Density-matrix conditions for a ring of 7 sites with bonds to first and second neighbours in the attractive Hubbard model

The seven sites have one orbital each, and the 14 bonds are 1–2–…–7, 1–3, 1–6, 1–7, 2–4, 2–7, 3–5, 4–6 and 5–7. The Hamiltonian is H = −t Σ hᵢⱼ + U Σ nᵢ↑nᵢ↓, where hᵢⱼ = Σσ (c†ᵢσ cⱼσ + h.c.) hops along a bond. Here t = −1 and U = −6, so energies are in units of |t|.

We bound E₀, the lowest energy of this finite lattice model with nine electrons and any spin, by minimizing ⟨H⟩ under conditions that every two-electron density matrix obeys. The dual solutions are verified in interval arithmetic.

Bounds are rounded outwards (lower ones down, upper ones up). Gaps, gains and their percentages come from the printed numbers.

The one-electron levels are −2.247 (twice), −0.555 (twice), 0.802 (twice) and 4, so nine free electrons leave an open shell, with one in the two orbitals at 0.802. The best determinant found gives E₀ ≤ −28.932 and a Lanczos vector of spin 1/2 over 735 determinants gives E₀ ≤ −30.151, a correlation energy of 1.219.

Averaged over spin rotations and the 14 permutations of the sites that preserve H, the one- and two-electron density matrices have 68 distinct entries, which fix ⟨H⟩ and are tied by ⟨Σnᵢ⟩ = 9 and ⟨c†c(Σnᵢ − 9)⟩ = 0. Condition D asks for ⟨A†A⟩ ≥ 0 for every combination A of products cc, which gives blocks of 28 singlet and 21 triplet pairs. Alone, it lets all 36 electron pairs take the ground state of two electrons with the one-body terms divided by 8. That energy is at least −6.0393 for a singlet and −0.5618 for a triplet, so E₀ ≥ 36×(−6.0393) = −217.4148.

Q does the same for c†c†, and G for c†c less a constant, with 49 charge and 49 spin operators. T1 and T2 ask for ⟨A†A + AA†⟩ ≥ 0 with A made of ccc or of c†cc, in which three-electron terms cancel; T2 has 343 spin-½ and 147 spin-3/2 operators. Symmetry splits the blocks further.

conditions | largest block | seconds | E₀ ≥ | gap/correlation energy
DQ | 16 | 0.04 | −73.627 | 3567%
DG | 25 | 0.07 | −32.203 | 168%
DQG | 25 | 0.09 | −31.977 | 150%
DQG + T1 | 56 | 0.2 | −31.948 | 147%
DQG + T2 terms within a bond | 46 | 0.2 | −31.977 | 150%
DQG + T2 terms on any two sites | 67 | 0.2 | −31.922 | 145%
DQG + T1 + T2 | 172 | 2.5 | −31.771 | 133%
DQG at Sᶻ = ½, without the spin average | 49 | 0.4 | −30.805 | 54%

The optima found violate the missing conditions by these lowest eigenvalues, for A with a unit vector of coefficients over distinct products of spin orbitals.

optimum | Q (singlet, triplet) | G (charge, spin) | T1 (spin ½, 3/2) | T2 (spin ½, 3/2)
D | −0.53, −0.53 | −5.4, −5.4 | −1.2, −1.2 | −5.4, −5.4
DQ | imposed | −1.4, −1.6 | −0.38, −0.34 | −1.6, −1.6
DG | −0.19, −0.045 | imposed | −0.13, −0.019 | −0.21, −0.11
DQG | imposed | imposed | −0.059, −0.033 | −0.063, −0.033
DQG + T1 | imposed | imposed | imposed | −0.032, −0.020

A most violated T2 operator at the DQG optimum has 5%, 64% and 31% of its weight on one, two and three sites. Of the 0.206 that T1 and T2 gain together, T1 alone brings 14% and T2 within bonds 0%. Taking one block out of DQG lowers its unrounded bound by 41.165 for G's spin block, 0.137 for G's charge block, 0.059 for Q's singlets, 0.002 for D's singlets and 0.002 for Q's triplets, and by under 0.001 for D's triplets. Some of the uncertified optimal moments compare with the symmetry-averaged trial state's as follows.

moment | DQ | DQG | all five | trial state
⟨n₁↑n₁↓⟩ | 1.692 | 0.573 | 0.569 | 0.516
⟨h₁₂⟩ | −0.190 | −0.726 | −0.701 | −0.832
⟨h₁₃⟩ | −0.176 | −0.405 | −0.424 | −0.380
⟨S₁·S₂⟩ | −0.009 | −0.033 | −0.033 | −0.034
⟨S₁·S₃⟩ | −0.008 | −0.013 | −0.016 | −0.009
natural occupation 4 | 1.346 | 1.674 | 1.646 | 1.774
natural occupation 5 | 1.202 | 0.869 | 0.915 | 0.756
natural occupation 6 | 1.202 | 0.869 | 0.915 | 0.756

As U varies, the first three rungs give these lower bounds.

U | best determinant | trial spin | E₀ ≤ | DQ | DG | DQG | last gap/correlation energy
−4 | −22.191 | 1/2 | −23.092 | −50.017 | −24.353 | −24.150 | 117%
1 | −7.558 | 1/2 | −7.633 | −7.817 | −7.764 | −7.674 | 55%
2 | −4.736 | 1/2 | −5.017 | −5.500 | −5.407 | −5.151 | 48%
4 | 0.646 | 1/2 | −0.135 | −1.167 | −1.211 | −0.499 | 47%
8 | 10.237 | 1/2 | 8.858 | 7.110 | 5.932 | 8.115 | 54%
16 | 27.402 | 1/2 | 25.706 | 23.300 | 17.983 | 24.572 | 67%